A moment hierarchy for spins 5/2 on a polyhedron of 12 triangles, 4 quadrilaterals and 4 pentagons

All 18 sites have spin s = 5/2. H = Σ J Sᵢ·Sⱼ over 36 bonds:
J = 1 on the path 1–2–…–18, 1–9, 1–10, 2–7, 3–7, 3–10, 3–17, 4–7, 5–16, 6–8, 6–15, 6–16, 8–13, 9–11, 9–13, 10–17, 12–18, 13–18, 14–18, 16–18
It has 1.0×10¹⁴ states and 8 site symmetries. Enclose its ground-state energy E₀.

Bounds are rounded outwards (lower ones down, upper ones up). Gaps and percentages come from the printed bounds.

Luttinger–Tisza. As a matrix, J + diag(μ) ⪰ 0 for μ = 2.79 on {1,2,4,5,11,12,14,15}, 2.24 on {3,6,7,9,10,13,16,18} and 1.79 on {8,17}. Then H + ½Σ μSᵢ² is a sum of squares, and E₀ ≥ −½Σ μ s(s+1) = −½(8×2.79×8.75 + 8×2.24×8.75 + 2×1.79×8.75) ≥ −191.72. With s² instead, unentangled states have ⟨H⟩ ≥ −136.94.

Or split H into solvable pieces and their symmetry images, and add up the minima. S(A) sums the spins on the sites A:
  0.5 S₁·S(2,9,10) ≥ −0.5×(5/2)×(15/2 + 1) = −10.625 [8 images]
  0.25 S(1,9,10)² ≥ 0.25×(1/2)×(3/2) = 0.1875 [8 images]
  0.5 S(3,10,17)² ≥ 0.5×(1/2)×(3/2) = 0.375; likewise S(6,7,8)², S(8,9,13)² and S(16,17,18)²
Pairs in several pieces get their full J: 2×0.5 = 1 on 1–2, 1–9, 1–10, 3–7 (and pairs equivalent by symmetry). Subtract the squares' s(s+1) terms, 12×8.75 = 105. So E₀ ≥ −8×10.625 + 8×0.1875 + 4×0.375 − 105 = −187. Luttinger–Tisza's optimum would make 0.5 S₁·S(2,9,10) ≈ −12.2, below its minimum.

Matrix-product states of spin 0 keeping 10, 30, 100 and 300 multiplets (62 s) certify E₀ ≤ −145.91, −152.43, −154.69 and −155.14. From below, minimize ⟨H⟩ over moments that obey ⟨O†O⟩ ≥ 0 for O in a growing span of operators, and two commutator conditions that any ground state meets. Quadratics are Sᵢ·Sⱼ, Sᵢ×Sⱼ and the symmetric traceless tensors SᵢᵃSⱼᵇ (also with i = j). Gaps are relative to the best trial energy, −155.14:
  the identity and the 18 spins, which is Luttinger–Tisza with the best μ (25 moments, <0.1 s): E₀ ≥ −191.53, gap 23%
  + quadratics on the 36 bonds (354 moments, 0.3 s): E₀ ≥ −159.03, gap 2.5%
  + quadratics on 104 pairs within distance 2 (1322 moments, 3 s): E₀ ≥ −157.57, gap 1.6%
  + quadratics on all 153 pairs (1572 moments, 8 s): E₀ ≥ −157.27, gap 1.4%
  + ⟨[H, Sᵢ·Sⱼ×Sₖ]⟩ = 0 (1572 moments, 8 s): E₀ ≥ −157.15, gap 1.3%
  + ⟨[O†, [H, O]]⟩ ≥ 0 (1572 moments, 19 s): E₀ ≥ −156.87, gap 1.1%
So −8.715 ≤ E₀/18 ≤ −8.618. Entanglement gains at least −136.94 + 155.14 = 18.2, and the enclosure's width, 1.73, is 9.5% of that.

The quadratics gain 34.26 in reaching −157.27. That bound falls to −160.66 (10% of the gain lost) without Sᵢ·Sⱼ, falls to −182.29 (73% of the gain lost) without Sᵢ×Sⱼ and barely changes without the tensors.

Uncertified mean ⟨Sᵢ·Sⱼ⟩ in the last relaxation (trial state in brackets), for 56 of the 153 pairs:
  distance 1: −6.96 (−6.92) on 4 pairs like 1–2, −6.02 (−6.05) on 8 pairs like 1–9, −6.22 (−6.23) on 8 pairs like 1–10, 3.34 (3.55) on 4 pairs like 3–7, −4.50 (−4.48) on 4 pairs like 3–10, −3.31 (−3.18) on 8 pairs like 3–17
  distance 2: 5.33 (5.34) on 8 pairs like 1–3
  distance 3: −5.67 (−5.72) on 8 pairs like 1–4
  distance 4: 5.37 (5.45) on 4 pairs like 1–5
The pieces' gap of 21% arises as the trial state's unrounded correlations give 0.5 S₁·S(2,9,10) ≈ −9.6 against −10.625, 0.25 S(1,9,10)² ≈ 2.2 against 0.1875 and 0.5 S(3,10,17)² ≈ 2.3 against 0.375.

With ⟨H⟩ at most the trial energy, quadratics and commutators certify that in any ground state ⟨Sᵢ·Sⱼ⟩, averaged over the 4 pairs like 3–7, is in [0.85, 4.86], out of [−8.75, 6.25]. Likewise S(S+1) ≤ 13, so the total spin is at most 3.